Rydberg blockade on a 15-site patch of the kagome lattice, at detuning Δ = 2

15 atoms sit on a triangular grid of spacing 1 (dots are empty):
 .   .   1   .
   .   2   .   .
 .   3   4   5
   .   .   6   .
 7   8   9  10
   .  11   .  12
13  14   .   .
  15   .   .   .
A radius of 1.3 blockades 19 pairs: 1–2, 2–3, 2–4, 3–4, 4–5, 4–6, 5–6, 6–9, 6–10, 7–8, 8–9, 8–11, 9–10, 9–11, 10–12, 11–14, 13–14, 13–15, 14–15. No such pair may be doubly excited. In units of half the Rabi frequency, H = −Σ σˣᵢ − Δk on the allowed configurations, where k counts excited atoms and Δ = 2. Bound the lowest energy E₀.

Bounds, including those on Hψ/ψ, ⟨k⟩ and the cliques' levels, are rounded outwards (lower ones down, upper ones up). Widths come from the printed bounds.

Keeping the blockade only inside the cliques {1}, {2,3,4}, {5,6}, {7}, {8,9,11}, {10,12}, {13,14,15} enlarges the space, which can only lower the energy. Each clique is then a superatom whose drive grows as √size, with lowest level −(2 + √(4 + 4×3))/2 = −3, −(2 + √(4 + 4×2))/2 > −2.733 and −(2 + √(4 + 4×1))/2 > −2.415, so E₀ ≥ −3×3 − 2×2.733 − 2×2.415 = −19.296.

Off-diagonal elements are ≤ 0, so E₀ ≥ min Hψ/ψ for any ψ > 0 (Barta). The N(k) configurations with k excitations leave at most F(k) atoms free to be excited. Take ψ = 1.3ᵏ. Then Hψ/ψ (last column) is lowest for an excited set that leaves the most free:
k | N | such a set | its free atoms | F | −k/1.3 − 2k − 1.3F ≥
0 | 1 | {} | {1…15} | 15 | −19.5
1 | 15 | {1} | {3…15} | 13 | −19.67
2 | 86 | {1,3} | {5…15} | 11 | −19.84
3 | 240 | {1,3,5} | {7…15} | 9 | −20.01
4 | 344 | {1,3,5,7} | {9…15} | 7 | −20.18
5 | 246 | {1,3,5,7,12} | {9,11,13,14,15} | 5 | −20.35
6 | 79 | {1,3,5,7,9,12} | {13,14,15} | 3 | −20.52
7 | 9 | {1,3,5,7,9,12,13} | {} | 0 | −19.39
So this ψ gives E₀ ≥ −20.52. From above, ψ = 2ᵏ weights the rows by N×4ᵏ ≈ 1, 60, 1376, 15,360, 88,064, 251,904, 323,584, 147,456. The unrounded weights give ⟨k⟩ ≥ 5.598, so E₀ ≤ −(2 + 2/2)⟨k⟩ ≤ −16.79.

Now let ψ be any function of k. Barta gives E₀ ≥ −20.16 if every ratio r(k) = ψ(k+1)/ψ(k) has F(k)r(k) ≤ 20.16 − 2k − k/r(k−1). Rounding each down:
  r(0) = 20.16/15 → 1.344
  r(1) = (20.16 − 2 − 1/1.344)/13 → 1.339
  r(2) = (20.16 − 4 − 2/1.339)/11 → 1.333
  r(3) = (20.16 − 6 − 3/1.333)/9 → 1.323
  r(4) = (20.16 − 8 − 4/1.323)/7 → 1.305
  r(5) = (20.16 − 10 − 5/1.305)/5 → 1.265
  r(6) = (20.16 − 12 − 6/1.265)/3 → 1.138
and finally 20.16 − 14 − 7/1.138 ≈ 0.0089 ≥ 0. This is a tridiagonal eigenproblem with squared off-diagonals (k+1)F(k) = 15, 26, 33, 36, 35, 30, 21. Rayleigh's upper bound replaces F(k) by its mean (k+1)N(k+1)/N(k), giving 15, 2²×86/15 ≈ 22.9, 3²×240/86 ≈ 25.1, 4²×344/240 ≈ 22.9, 5²×246/344 ≈ 17.9, 6²×79/246 ≈ 11.6, 7²×9/79 ≈ 5.58.

Or each excited atom brings its own factor:
atoms | neighbours | factor | true occupation ≈
1 | 1: {2} | 2.15 | 0.85
7 | 7: {8} | 2.14 | 0.84
12 | 12: {10} | 1.6 | 0.70
3 | 3: {2,4} | 2.12 | 0.84
5 | 5: {4,6} | 1.58 | 0.69
13, 15 | 13: {14,15} | 1.01 | 0.36
2 | 2: {1,3,4} | 0.34 | 0.003
8 | 8: {7,9,11} | 0.32 | 0.004
10 | 10: {6,9,12} | 1.13 | 0.11
11 | 11: {8,9,14} | 1.57 | 0.53
14 | 14: {11,13,15} | 0.99 | 0.06
4 | 4: {2,3,5,6} | 0.32 | 0.004
6 | 6: {4,5,9,10} | 1.12 | 0.11
9 | 9: {6,8,10,11} | 1.14 | 0.25
Of the 1020 configurations, none is worse than the first of these three:
  {1,4,8,10,14} excited, none free: −10 − 1/2.15 − 2/0.32 − 1/1.13 − 1/0.99 ≥ −18.611
  {1,4,8,10} excited, {13,14,15} free: −8 − 1/2.15 − 2/0.32 − 1/1.13 − 2×1.01 − 0.99 ≥ −18.611
  {2,5,8,10,14} excited, none free: −10 − 1/0.34 − 1/1.58 − 1/0.32 − 1/1.13 − 1/0.99 ≥ −18.595
So E₀ ≥ −18.611, against −20.52 with one factor.

Barta's and Rayleigh's bounds, each optimized separately, with parameters counted after symmetry and widths relative to the 3.8968 that driving provably gains below −14:
  ψ(k), from the two tridiagonal eigenvalues (7 parameters): [−20.1559, −16.8597], 85%
  a factor per excited atom (14 parameters): [−18.5489, −17.8562], 18%
  × a function of k (20 parameters): [−18.4009, −17.8576], 14%
  × a factor per free atom (28 parameters, 0.3 s): [−18.0253, −17.8928], 3.4%
  × pair factors at distance 2 in the blockade graph (41 parameters, 0.5 s): [−18.0147, −17.8931], 3.1%
  eigenvector (all 1020 configurations): [−17.8969, −17.8968]

Eigenvectors also give E₀ ≥ −16.4978 at Δ = 1.75 and −19.3435 at 2.25. By concavity in Δ, the ground state's ⟨k⟩ lies between 4(17.8968 − 16.4978) = 5.596 and 4(19.3435 − 17.8968) = 5.7868.